Temple's bound or Lehmann's? 6 electrons in 6 orbitals of the molecule CC=NOC with its C2–N bond stretched to 2.65 Å

The molecule C₃H₇NO (SMILES CC=NOC, with its heavy atoms numbered from the left), with its C2–N bond stretched from 1.26 to 2.65 Å. Its heavy atoms lie in the xy plane. Bond lengths in Å: C1–C2 1.49. We keep 6 electrons in 6 localized RHF/6-31G orbitals, and freeze the other 34. Filled in the mean field: 1 = sp(C2), 2 = σ(C1–C2), 3 = pz(N). Empty: 4 = pz(C2), 5 = σ*(C1–C2), 6 = p(N).
H = Σ h_pq E_pq + ½ Σ (pq|rs) (E_pq E_rs − δ_qr E_ps), where E_pq = a†_p↑ a_q↑ + a†_p↓ a_q↓. It is defined by these rounded integrals, in millihartree, with h_pq = h_qp and (pq|rs) = (qp|rs) = (rs|pq). Any others are small, and are set to zero.
h11 = −2356, h22 = −2647, h33 = −1933, h44 = −2175, h55 = −1667, h66 = −1946, h12 = −144, h15 = 47, h16 = 54, h25 = 233, h26 = 11, h34 = −12, h56 = −8
(11|11) = 625, (11|22) = 422, (11|33) = 248, (11|44) = 524, (11|55) = 434, (11|66) = 282, (22|22) = 701, (22|33) = 169, (22|44) = 493, (22|55) = 633, (22|66) = 188, (33|33) = 693, (33|44) = 193, (33|55) = 170, (33|66) = 617, (44|44) = 604, (44|55) = 490, (44|66) = 218, (55|55) = 621, (55|66) = 190, (66|66) = 683
(12|12) = 21, (13|13) = 2, (14|14) = 64, (15|15) = 30, (16|16) = 34, (24|24) = 34, (25|25) = 151, (26|26) = 2, (34|34) = 2, (36|36) = 34, (45|45) = 32, (46|46) = 3, (56|56) = 2
(11|12) = 25, (11|15) = 8, (11|16) = −78, (11|25) = −105, (11|26) = −2, (11|34) = 10, (11|56) = −4, (22|12) = 9, (22|15) = −40, (22|16) = −58, (22|25) = −8, (22|26) = 14, (22|34) = 10, (22|56) = 3, (33|12) = 3, (33|15) = 5, (33|16) = 70, (33|25) = −17, (33|26) = −14, (33|34) = −25, (33|56) = −2, (44|12) = 19, (44|15) = −4, (44|16) = −74, (44|25) = −115, (44|26) = 6, (44|34) = 13, (44|56) = −5, (55|12) = 5, (55|15) = −29, (55|16) = −60, (55|25) = −3, (55|26) = 12, (55|34) = 10, (66|12) = 4, (66|15) = 6, (66|16) = 75, (66|25) = −24, (66|26) = −15, (66|34) = −20, (66|56) = −3
(12|15) = −18, (12|16) = −5, (12|25) = −16, (12|26) = −5, (12|56) = 5, (13|14) = 4, (13|36) = 6, (14|24) = 26, (14|45) = −21, (14|46) = −13, (15|25) = −10, (15|26) = 3, (15|56) = −7, (16|25) = 21, (16|26) = −3, (16|34) = −6, (24|45) = −31, (24|46) = −4, (25|26) = 2, (25|34) = −3, (25|56) = 6, (36|46) = −2, (45|46) = 3

The aim is a narrow proved window on the lowest singlet level of one symmetry. The exact low levels and their states were computed first, by diagonalization. No proof relies on them, but they were used to pose the problem, and help to choose the symmetry, where to start, which bounds to try or keep and when to stop. A ket such as |u2du0d⟩ is the normalized, spin-adapted configuration with those occupations n1, n2, …, where u and d are single electrons that raise and lower the running spin by ½ (Condon–Shortley phases, creators in orbital order). Numbers are shown rounded, so 0.00 need not be exactly zero, and bounds are rounded outwards. Any number whose inputs aren't all shown comes from unrounded values, and a list of the lowest or largest may stop within a tie.

Setting up
Every term of H conserves the parity of n3 + n4. E₁ ≤ E₂ ≤ … are the levels of H on the 95 singlet configurations of 6 electrons with n3 + n4 even.
Measure energies from ⟨u2du0d|H|u2du0d⟩ = −8496. The mean field of |u2du0d⟩, F_pq = h_pq + Σ_r n_r [(pq|rr) − ½(pr|rq)], has F11 = −216.5, F22 = −702.5, F33 = −209.5, F44 = −20.5, F55 = 700, F66 = −149, F12 = −108, F16 = −59, F25 = −11.5, F26 = 12, F34 = −9 and F56 = −18, with the rest at most 4.5 in size.
The lowest diagonal energies:
  |222000⟩ at −47, |u2du0d⟩ at 0, |220002⟩ at 61, |u2ud0d⟩ at 124, |u2200d⟩ at 311

A trial state for E₁
Let ψ be the normalized lowest state in a trial space of selected configurations, with the mean μ (an upper bound), the residual r = (H − μ)ψ and the variance σ² = |r|². Select |u2du0d⟩. Then μ = 0.0 and σ² = 54900. Adding a configuration f, with residual r and Δ = H_ff − μ, should lower μ by the second-order gain √(Δ²/4 + r²) − Δ/2 ≈ r²/Δ. Each addition cancels its share of σ², but brings new residuals.
Candidates to add:
  |222000⟩: r = 6, Δ = −47, gain 48, share 0.07%
  |22ud00⟩ (p(N) → sp(C2)): r = 116, Δ = 317, gain 38, share 24.5%
  |2udu0d⟩ (σ → sp(C2)): r = 95.5, Δ = 384, gain 22, share 17%
  |u2ud0d⟩: r = 54, Δ = 124, gain 20, share 5%
  |u0du2d⟩ (σ² → σ*²): r = 151, Δ = 1897, gain 12, share 41.5%
Add |22ud00⟩, |2udu0d⟩ and |u2ud0d⟩, the best three of these for μ. Then μ = −102.2 and σ² = 33000. Choosing by gain gives μ = −60.5, σ² = 36600. Choosing by share gives μ = −67.7, σ² = 18300. If the first level is E and the second is at least β > μ, then ⟨(H − E)(H − β)⟩ ≥ 0 gives Temple's bound E ≥ μ − σ²/(β − μ), whose last term is the loss.

How many states to follow
The eigenvalues θ₁ ≤ θ₂ ≤ … of H in a trial space of selected configurations (Ritz values) bound the levels from above. Their unit vectors φ_k, with the largest coefficient positive, have residuals r_k = (H − θ_k)φ_k outside that space. Select |222000⟩, |u2du0d⟩, |220002⟩, |u2ud0d⟩, |022200⟩, |22ud00⟩, |2udu0d⟩ and |2uud0d⟩. Their matrix's lower triangle:
  |222000⟩: −47
  |u2du0d⟩: 6, 0
  |220002⟩: 34, 0, 61
  |u2ud0d⟩: −10.4, 53.69, 0, 124
  |022200⟩: 64, 0, 0, 0, 332
  |22ud00⟩: −1.4, 115.97, −2.8, −154.32, −5.7, 317
  |2udu0d⟩: 0, 95.5, 0, 25.1, 0, −9.9, 384
  |2uud0d⟩: 0, 25.1, 0, 118.5, 0, 26.9, 55.4, 450
The lowest Ritz values are −109.25, −64.6, 69.0, 73.2, 342.3 and 365.3, and |r₁|² = 29800. As no β can pass θ₂, Temple's bound for φ₁ must lose at least 29800/45 = 660. Lehmann's bound is Temple's for m states at once. If level m + 1 is at least β > θ_m, then levels 1 to m are at least the eigenvalues, in order, of the matrix L_kl = θ_k δ_kl − r_k·r_l/√((β − θ_k)(β − θ_l)).
Up to E₅, the exact levels have gaps of over 25 above E₁, E₂ and E₄. A proof was sought for each. To show Lehmann's bound, the gap above E₄ was picked, by comparing the results for two or more states. So follow four states.

A lower bound on E₅
A short sum of squares was tried first, without success. Gershgorin's theorem, with positive weights w, comes from a square (w_g c_f ± w_f c_g)² in the amplitudes of each two coupled configurations. Outside a chosen model space, it puts H above the diagonal matrix G_f = H_ff − R_f/w_f, with R_f = Σ |H_fg| w_g over the others outside. If the model space has m configurations, then by min-max level m + 1 is at least the lowest row G_f.
Take |u2du0d⟩, |222000⟩, |u2ud0d⟩ and |220002⟩ as the model space. Equal weights give:
  |u2200d⟩: 311 − (215 to |022002⟩ + 151 to |u0202d⟩ + 94 to |2u200d⟩ + 414 to 23 others) = −563
  |22ud00⟩: 317 − (151 to |20ud20⟩ + 92 to |2udud0⟩ + 83 to |2uudd0⟩ + 322 to 19 others) = −331
  |u2020d⟩: 689 − (382 to |220200⟩ + 165.5 to |020202⟩ + 151 to |u0022d⟩ + 546 to 24 others) = −555.5
The other 88 rows are at least −341. So E₅ ≥ −563. No weights can lift every row above a configuration's second-order energy, the lowest root of t = H_ff − Σ H_fg²/(H_gg − t), since each neighbour g needs w_g ≥ |H_fg| w_f/(H_gg − t). The lowest root, for |u2200d⟩, is t = 311 − 215²/(1345 − t) − 94²/(712 − t) − 151²/(2214 − t) − … = 220. The true limit for weights is 140 (computed), the lowest level outside the model space if every coupling is made negative. To reach a target t, start at w = 1 and keep raising each weight to the first whole number above R_f/(H_ff − t).
Take the target t = 130, which bisection finds to be the highest multiple of 10 that weights of up to 200 reach. 18 rows fall short, the worst needing 874/181 = 4.8 for |u2200d⟩, 648/187 = 3.5 for |22ud00⟩ and 542/202 = 2.7 for |022200⟩. The weights settle at 85 for |u2200d⟩; 69 for |022200⟩; 62 for |22ud00⟩; 61 for |020202⟩; 47 for |u2020d⟩; 46 for |02ud02⟩; 41 for |ud2200⟩; 2 to 35 for 83 more; 1 elsewhere. For example:
  |u2200d⟩: 311 − (215·22 to |022002⟩ + 94·26 to |2u200d⟩ + 8085 to 24 others)/85 = 131
  |022200⟩: 332 − (165·41 to |ud2200⟩ + 34·61 to |020202⟩ + 5003 to 17 others)/69 = 131
So E₅ ≥ 130.

Trial states for E₁
Select |222000⟩, |u2du0d⟩, |220002⟩, |u2ud0d⟩, |022200⟩, |22ud00⟩, |2udu0d⟩ and |2uud0d⟩, and follow four states. Then θ = (−109.2, −64.6, 69.0, 73.2) and |r|² = (29800, 28100, 30300, 27400). Here φ₁ = 0.75|u2du0d⟩ − 0.47|u2ud0d⟩ − 0.38|22ud00⟩ − 0.20|222000⟩ + …; φ₂ = 0.93|222000⟩ − 0.25|220002⟩ + 0.17|u2du0d⟩ − 0.15|022200⟩ + …; φ₃ = 0.87|220002⟩ + 0.31|u2ud0d⟩ + 0.26|u2du0d⟩ + 0.21|222000⟩ + …; φ₄ = 0.66|u2ud0d⟩ + 0.50|u2du0d⟩ − 0.42|220002⟩ − 0.23|2uud0d⟩ + …. With β = 130, L11 = −109.2 − 29780/239.2 = −233.7, L22 = −64.6 − 28100/195 = −209, L33 = 69.0 − 30300/61.0 = −428, L44 = 73.2 − 27450/56.8 = −410, L14 = 943/√(239.2·56.8) = 8.1, L23 = 1480/√(195·61.0) = 14 and L34 = 2190/√(61.0·56.8) = 37. The other entries are no larger than the last three. Its eigenvalues give E₁ ≥ −458, E₂ ≥ −382, E₃ ≥ −234 and E₄ ≥ −208. From here, aim for a window of at most 1 on E₁.
Large residuals:
  |202020⟩: H_ff = 1867, r₁ = −31, r₂ = 0.932·151 = 141, r₃ = 32, r₄ = −20
  |20uudd⟩: H_ff = 1442.5, r₁ = −12, r₂ = −4.0, r₃ = −24, r₄ = −0.23·88.5 − 0.16·100 − 0.50·14 − 0.66·8 = −49
  |200022⟩: H_ff = 1979, r₁ = 5.2, r₂ = −38, r₃ = 0.873·151 = 132, r₄ = −63
  |ud0202⟩: H_ff = 687, r₁ = 0.06, r₂ = 9.6, r₃ = −0.87·37 − 0.11·7.3 + 0.082·4.2 = −33, r₄ = 14
  |u0ud2d⟩: H_ff = 2021, r₁ = −70, r₂ = −11, r₃ = 46, r₄ = 0.664·151 − 0.23·10 = 98
  |u0du2d⟩: H_ff = 1897, r₁ = 0.75·151 − 0.14·10 = 112, r₂ = 26, r₃ = 38, r₄ = 74
  |020202⟩: H_ff = 466, r₁ = 12, r₂ = −20, r₃ = 0.87·64 − 0.31·10 − 0.050·34 + 0.26·6 = 52, r₄ = −29
This step's goal is to bring the window on E₁ below 0.92. Steps of up to six configurations were tried, but the best of each size falls short of that, so settle for a smaller one. Add all but |20uudd⟩ and |ud0202⟩, the best five of these for the window on E₁. Then θ = (−118.8, −76.7, 49.3, 62.9) and |r|² = (12900, 6120, 5800, 8530). With β = 130, L11 = −118.77 − 12860/248.8 = −170.5, L22 = −76.7 − 6120/207 = −106, L33 = 49.3 − 5800/80.7 = −23, L44 = 62.9 − 8530/67.1 = −64, L12 = −2530/√(248.8·207) = −11, L13 = 1020/√(248.8·80.7) = 7.2 and L14 = 3150/√(248.8·67.1) = 24. The other entries are no larger than the last three. Its eigenvalues give E₁ ≥ −179, E₂ ≥ −105, E₃ ≥ −59 and E₄ ≥ −23. Choosing by |r₃| gives θ = (−118.3, −66.7, 49.9, 63.0), |r|² = (13800, 25300, 7080, 8600), E₁ ≥ −212. Choosing by |r₄| gives θ = (−118.4, −66.7, 50.2, 60.5), |r|² = (13700, 25400, 7450, 5600), E₁ ≥ −212.
Large residuals:
  |20ud20⟩: H_ff = 2225, r₁ = −67, r₂ = −16, r₃ = 2.9, r₄ = 34
  |20uudd⟩: H_ff = 1442.5, r₁ = −13, r₂ = −4.7, r₃ = −5.1, r₄ = −57
  |20udud⟩: H_ff = 1381.5, r₁ = −28, r₂ = −6.1, r₃ = 1.9, r₄ = 29
  |u2200d⟩: H_ff = 311, r₁ = 38, r₂ = 12, r₃ = −7.9, r₄ = −10
  |u2020d⟩: H_ff = 689, r₁ = −4.7, r₂ = −15, r₃ = 40, r₄ = −8.4
  |uududd⟩: H_ff = 964, r₁ = −30, r₂ = −6.8, r₃ = −1.0, r₄ = −5.2
  |uuddud⟩: H_ff = 929, r₁ = 24, r₂ = 5.9, r₃ = 1.2, r₄ = 8.9
  |022002⟩: H_ff = 1345, r₁ = 1.9, r₂ = 32, r₃ = 10, r₄ = −6.1
  |02ud02⟩: H_ff = 452, r₁ = −40, r₂ = −13, r₃ = 7.8, r₄ = −5.4
  |0uudd2⟩: H_ff = 1459.5, r₁ = −24, r₂ = −5.2, r₃ = 1.4, r₄ = 13
This step's goal is to bring the window on E₁ below 0.92. Steps of up to six configurations were tried, but the best of each size falls short of that. Add all but |20uudd⟩, |u2020d⟩, |022002⟩ and |0uudd2⟩, the best six of these for the window on E₁. Then θ = (−128.9, −77.5, 49.0, 61.1) and |r|² = (4180, 4950, 6000, 6350). With β = 130, L11 = −128.92 − 4180/259 = −145.1, L22 = −77.48 − 4950/207.5 = −101.3, L33 = 49.0 − 6000/81.0 = −25, L44 = 61.1 − 6350/68.9 = −31, L12 = 555/√(259·207.5) = 2.4, L13 = 887/√(259·81.0) = 6.1 and L24 = −250/√(207.5·68.9) = −2.1. The other entries are no larger than the last three. Its eigenvalues give E₁ ≥ −145.6, E₂ ≥ −101.3, E₃ ≥ −32 and E₄ ≥ −25.
The largest |r| are 56 on |20uudd⟩, 40 on |u2020d⟩ and 30 on |02uudd⟩. Totals above each cut:
  above 20: 16 configurations, gain 1.2, 3.1, 4.5, 4.3, share 41%, 92%, 79%, 77%
  above 10: 29 configurations, gain 2.8, 3.3, 5.6, 5.5, share 91%, 96%, 94%, 95%
  above 5: 41 configurations, gain 3.0, 3.5, 5.8, 5.8, share 97%, 98%, 99%, 99%
  above 3: 53 configurations, gain 3.1, 3.5, 5.8, 5.8, share 99.5%, 99.5%, 99.8%, 99.92%
Here the gains are second-order estimates, and the shares are parts of |r|², for each state in turn. This step's goal is to bring the window on E₁ below 0.92. Of the cuts on |r| that were tried (50, 30, 20, 10 and 5), take the highest that meets the goal. Add all above 5, and then any whose new residuals are above it, which takes the trial space from 19 to 67 configurations. Then θ = (−132.09, −81.19, 42.00, 55.31) and |r|² = (127, 55.8, 83.2, 64.3). With β = 130, L11 = −132.087 − 127/262 = −132.57, L22 = −81.189 − 55.8/211 = −81.45, L33 = 42.004 − 83.2/88.0 = 41.059, L44 = 55.3055 − 64.3/74.7 = 54.44, L13 = 41.9/√(262·88.0) = 0.28, L23 = −13.2/√(211·88.0) = −0.097 and L24 = −13.0/√(211·74.7) = −0.10. The other entries are no larger than the last three. Its eigenvalues give E₁ ≥ −132.58, E₂ ≥ −81.46, E₃ ≥ 41.05 and E₄ ≥ 54.44.

Result
Here φ₁ = 0.74|u2du0d⟩ − 0.47|u2ud0d⟩ − 0.38|22ud00⟩ − 0.18|222000⟩ + …; φ₂ = 0.93|222000⟩ − 0.28|220002⟩ + 0.15|u2du0d⟩ − 0.15|022200⟩ + …; φ₃ = 0.93|220002⟩ + 0.28|222000⟩ − 0.17|020202⟩ − 0.08|u2020d⟩ + …; φ₄ = 0.72|u2ud0d⟩ + 0.56|u2du0d⟩ − 0.26|2uud0d⟩ + 0.21|22ud00⟩ + ….
So E₁ lies in [−132.58, −132.08], a window of 0.5. Also E₂ lies in [−81.46, −81.18], E₃ lies in [41.05, 42.01] and E₄ lies in [54.44, 55.31]. Diagonalization gives E₁ = −132.16, E₂ = −81.228, E₃ = 41.94, E₄ = 55.26 and E₅ = 205 (computed). Even with the exact E₂ as β, Temple's bound for φ₁ would lose 127/51 = 2.5.